The Neumann gap of a polyomino of 21 squares

· · A · · · ·
· B C D E · ·
· · F G H I J
K L M N O P ·
· Q R · · · ·
S T U · · · ·

With ∂ψ/∂n = 0 on the boundary of these 21 unit squares, the continuum −∇² has λ₁ = 0. Bound λ₂. Refine the bounds with high-order elements.

Bounds are rounded outwards (lower ones down, upper ones up). Widths come from the printed bounds.

Let m be the mean of ψ on a square. Over adjacent pairs, Σ(m − m′)² ≤ ∫|∇ψ|², and the variance within the squares is at most ∫|∇ψ|²/π². Adding the variances between and within them gives 1/λ₂ ≤ 1/a + 1/π², where a is the gap of the squares' graph Laplacian.

Dropping DG, EH, MN, NO, OP, QR and TU leaves a tree. Join every pair of squares by its path. By Cauchy–Schwarz, 21/a is at most the largest total length of the paths through one link.

link | smaller side | sizes | each side's summed distances to it | total length
FM | KLMQRSTU | 8, 13 | 15, 29 | 8×13 + 13×15 + 8×29 = 531
FG | GHIJNOP | 7, 14 | 12, 33 | 7×14 + 14×12 + 7×33 = 497
LM | KLQST | 5, 16 | 7, 45 | 5×16 + 16×7 + 5×45 = 417
GH | HIJOP | 5, 16 | 6, 48 | 5×16 + 16×6 + 5×48 = 416
CF | ABCDE | 5, 16 | 5, 42 | 5×16 + 16×5 + 5×42 = 370
LQ | QST | 3, 18 | 3, 62 | 3×18 + 18×3 + 3×62 = 294
HI | IJP | 3, 18 | 2, 65 | 3×18 + 18×2 + 3×65 = 285
QT | ST | 2, 19 | 1, 80 | 2×19 + 19×1 + 2×80 = 217
CD | DE | 2, 19 | 1, 60 | 2×19 + 19×1 + 2×60 = 177
MR | RU | 2, 19 | 1, 54 | 2×19 + 19×1 + 2×54 = 165
ST | S | 1, 20 | 0, 99 | 20 + 99 = 119
IJ | J | 1, 20 | 0, 84 | 20 + 84 = 104
IP | P | 1, 20 | 0, 84 | 20 + 84 = 104
DE | E | 1, 20 | 0, 79 | 20 + 79 = 99
RU | U | 1, 20 | 0, 73 | 20 + 73 = 93
HO | O | 1, 20 | 0, 69 | 20 + 69 = 89
KL | K | 1, 20 | 0, 67 | 20 + 67 = 87
AC | A | 1, 20 | 0, 62 | 20 + 62 = 82
BC | B | 1, 20 | 0, 62 | 20 + 62 = 82
GN | N | 1, 20 | 0, 58 | 20 + 58 = 78

So a ≥ 7/177 and λ₂ ≥ 0.0393. The full Laplacian has the diagonal (1, 1, 4, 3, 2, 3, 4, 4, 3, 1, 1, 3, 4, 3, 3, 2, 3, 3, 1, 3, 2). With 0.14 taken off it, the pivots are 0.860, 0.860, 1.53, 2.21, 1.41, 1.95, 2.27, 2.17, 2.40, 0.443, 0.860, 1.70, 2.33, 1.13, −0.216, 18.6, 2.20, 2.09, 0.860, 1.12, 1.4×10⁻⁵. Only O's is negative, so a > 0.14 and λ₂ ≥ 0.138. From above, try a bilinear ψ with these corner values:

  ·   · −10 −10   ·   ·   ·   ·
  ·  −8  −9  −9 −10 −11   ·   ·
  ·  −9  −6  −6  −9 −12 −16 −17
 16  14   5  −2  −7 −12 −15 −17
 16  15  12   5  −7 −12 −14   ·
 23  20  17  16   ·   ·   ·   ·
 23  22  20  19   ·   ·   ·   ·

Summed from A to U, ∫|∇ψ|² = (6 + 28 + 54 + 52 + 28 + 460 + 154 + 106 + 76 + 16 + 16 + 348 + 588 + 556 + 150 + 40 + 204 + 516 + 34 + 76 + 60)/6 = 1784/3, ∫ψ² = (3252 + 2314 + 2052 + 2626 + 3982 + 400 + 1372 + 3652 + 6844 + 9514 + 8380 + 4926 + 1194 + 538 + 3324 + 6340 + 9318 + 5874 + 17440 + 14080 + 11694)/36 = 29779/9 and ∫ψ = 9/4. Without its mean, ψ gives λ₂ ≤ 0.180. On triangles of diameter h, Crouzeix–Raviart elements with Liu's correction, and conforming linear ones, give these lower and upper bounds:

h | edges | lower | upper | width/upper | time
1 | 141 | 0.147 | 0.183 | 20% | 9 ms
1/2 | 534 | 0.157 | 0.172 | 8.7% | 20 ms
1/4 | 2076 | 0.1618 | 0.1671 | 3.2% | 40 ms
1/8 | 8184 | 0.1634 | 0.1655 | 1.3% | 0.3 s (also bounding λ₃ to λ₆)

The finest mesh also proves λ₃ ≥ ρ = 0.347. For a normalized trial state u of energy Λ < ρ and a field σ with div σ = −Λu and σ·n = 0 on the walls, let η² = ∫|σ − ∇u|². Lehmann–Goerisch gives 1/λ₂ ≤ 1/Λ + ρη²/(Λ²(ρ − Λ)).

degree | triangles | η² | lower | upper Λ | width/upper | time
2 | 84 | 0.00401 | 0.1598 | 0.1673 | 4.5% | 20 ms
3 | 300, graded | 5.3×10⁻⁵ | 0.164375 | 0.164476 | 0.061% | 40 ms
4 | 516, graded | 1.5×10⁻⁶ | 0.1644362 | 0.1644391 | 0.0018% | 0.1 s